Temple's bound by hand for the lowest Pᵉ level of charges −2, −1, +4 with masses 3, 1, 12

Particles 1, 2 and 3 have charges −2, −1, +4 and masses 3, 1, 12, and move in continuous space. With ħ = 1,
H = p₁²/6 + p₂²/2 + p₃²/24 − 8/r₁ − 4/r₂ + 2/r₁₂,
where r₁ and r₂ are measured from particle 3 and p₃ = −p₁ − p₂.
The Pᵉ sector has L = 1 and even parity. It has no s orbitals, so its continuum starts at E∞ = −19.2, the 2p energy of the pair (1, 3), whose reduced mass is 2.4. Enclose its lowest level E₁ with a single exponential, relative to the binding energy B = E∞ − E₁.

Bounds are rounded outwards (lower ones down, upper ones up). Gaps and the final percentages come from the printed numbers.

Removing the recoil. Particle 3's kinetic energy and a share of particle 1's attraction form a hydrogenic problem, with no s wave in this sector, so p₃²/24 − 1.6/r₁ ≥ −12 × 1.6²/8. That leaves an atom with a fixed centre:
H ≥ H′ = p₁²/6 + p₂²/2 − 6.4/r₁ − 4/r₂ + 2/r₁₂ − 3.84

The next level. Removing the positive term 2/r₁₂ lowers the first levels to −21.2 (2p2p), −20.08888… (2p3p), −19.7 (2p4p) and −19.52 (2p5p). On 2p2p, 2p3p and 2p4p, r₁₂ has the matrix D ≈ [1.2817, −0.43478, −0.18083; −0.43478, 3.1392, −0.93605; −0.18083, −0.93605, 5.7580], and by Cauchy–Schwarz 1/r₁₂ is at least the operator that is D⁻¹ on them and 0 elsewhere (Bazley's projection). Adding 2D⁻¹ to their energies gives [−19.53872, 0.25816, 0.09414; 0.25816, −19.37920, 0.12348; 0.09414, 0.12348, −19.32963], with eigenvalues −19.7292, −19.4297 and −19.0887. 2p5p and the higher states stay put, so, rounding down, E₂ ≥ −19.52. With no level in between, (H − E₁)(H + 19.52) ≥ 0, which is Temple's E₁ ≥ ⟨H⟩ − σ²/(−19.52 − ⟨H⟩) for a state with ⟨H⟩ < −19.52 and variance σ².

An uncorrelated function. Take φ = A exp(−9.6r₁ − 0.7r₂), with wⱼ = xⱼ + iyⱼ, A = w₁z₂ − z₁w₂ and θᵢ the angle at particle i:
Hφ/φ ≈ −19.4654 − 149/(60r₂) + 2/r₁₂ − 0.56 cos θ₃.
Here ⟨1/r₂⟩ = 0.35, ⟨1/r₁₂⟩ ≈ 0.3481856 and ⟨cos θ₃⟩ = 0, so ⟨H⟩ ≈ −19.4654 − 0.8692 + 0.6964 = −19.6382, which rounds up to −19.638. Also ⟨1/r₁₂²⟩ ≈ 0.1609087, ⟨1/r₂²⟩ = 49/300, ⟨1/(r₂r₁₂)⟩ ≈ 0.1612085, ⟨cos² θ₃⟩ = 0.2 and ⟨cos θ₃/r₁₂⟩ ≈ 0.008196578. The covariances of 1/r₂, 1/r₁₂ and cos θ₃ are
[0.0408333, 0.0393435, 0; 0.0393435, 0.0396755, 0.00819658; 0, 0.00819658, 0.200000].
Weighted by the coefficients in Hφ/φ, the diagonal gives 0.25182 + 0.15870 + 0.06272 and the cross terms −0.40917, so σ² ≈ 0.06407. Subtracting 0.06407/0.118 gives −20.181 ≤ E₁ ≤ −19.638.

A correlated function. Take φ = A exp(−9.6r₁ − 0.7r₂ − 0.15r₁₂):
Hφ/φ ≈ −19.48042 − 149/(60r₂) + 2.4/r₁₂ − 0.48 cos θ₁ − 0.105 cos θ₂ − 0.56 cos θ₃.
Here ⟨1/r₂⟩ ≈ 0.42443, ⟨1/r₁₂⟩ ≈ 0.42236, ⟨cos θ₁⟩ ≈ 0.072366, ⟨cos θ₂⟩ ≈ 0.99244 and ⟨cos θ₃⟩ ≈ 0.015507, so ⟨H⟩ ≈ −19.48042 − 1.05400 + 1.01366 − 0.03474 − 0.10421 − 0.00868 = −19.66839, which rounds up to −19.668. The covariances of 1/r₂, 1/r₁₂, cos θ₁, cos θ₂ and cos θ₃ are
[0.05977, 0.05715, 0.01191, −0.002753, −4.301e-5; 0.05715, 0.05820, −1.963e-4, −0.002692, 0.01191; 0.01191, −1.963e-4, 0.1994, −5.609e-4, −0.1971; −0.002753, −0.002692, −5.609e-4, 3.420e-4, −5.734e-4; −4.301e-5, 0.01191, −0.1971, −5.734e-4, 0.2002].
Weighted by the coefficients in Hφ/φ, the diagonal gives 0.36860 + 0.33523 + 0.04594 + 0.000004 + 0.06278 and the cross terms −0.79068, so σ² ≈ 0.0219. Subtracting 0.0219/0.148 gives −19.816 ≤ E₁ ≤ −19.668.

For scale, a separate calculation with 111 Hylleraas terms gives −19.6752751 ≤ E₁ ≤ −19.6752715, whose upper end gives B ≈ 0.475. These are several choices of exp(−αr₁ − βr₂ + γr₁₂), some tuned on a coarse grid:
choice | α, β, γ | E₁ ≤ | σ² | E₁ ≥ | gap/B
hydrogenic | 9.6, 24/13, 0 | −19.259 | 1.12 | none, as ⟨H⟩ > −19.52 | –
tuned for ⟨H⟩ at γ = 0 | 9.6, 0.9, 0 | −19.6688 | 0.0846 | −20.238 | 1.2
tuned for Temple at γ = 0 | 9.6, 0.7, 0 | −19.638 | 0.06407 | −20.181 | 1.1
tuned for ⟨H⟩ | 9.6, 0.8, −0.15 | −19.674 | 0.0248 | −19.836 | 0.34
tuned for Temple | 9.6, 0.7, −0.15 | −19.668 | 0.0219 | −19.816 | 0.31
exact cusps | 9.6, 24/13, 0.75 | −19.484 | 2.88 | none, as ⟨H⟩ > −19.52 | –

One more term, ψ = (1 + t f) A exp(−9.6r₁ − 0.7r₂ − 0.15r₁₂), with t chosen for the lower bound:
f | t | E₁ ≤ | σ² | E₁ ≥ | gap/B
r₁₂ | 0.028 | −19.665 | 0.0201 | −19.804 | 0.29
r₂² | 0.0094 | −19.661 | 0.0211 | −19.811 | 0.32
(r₁₂ − r₂) | 0.02 | −19.668 | 0.0205 | −19.807 | 0.29
The table leaves out f = r₁₂², r₁r₂ cos θ₃, (r₁ − r₂)², r₁r₂, r₁ and r₂, each of which removes under 3% of the lower bound's error. For f = r₁₂, in Lehmann's form, E₁ ≥ −19.52 + ‖(H + 19.52)ψ‖²/⟨ψ|H + 19.52|ψ⟩ ≈ −19.52 − (0.04391 + 0.09017t + 2.499t²)/(0.1484 + 0.7774t + 0.5830t²), which at t = 0.028 is at least −19.804.

Measured from −19.6752715, that function's upper bound is 2.2% of B higher and its lower bound 27% lower, against 320% without repulsion. Bazley's small matrix itself gives E₁ ≥ −19.730, which is 12% lower, and so beats every Temple bound from these one- and two-term functions.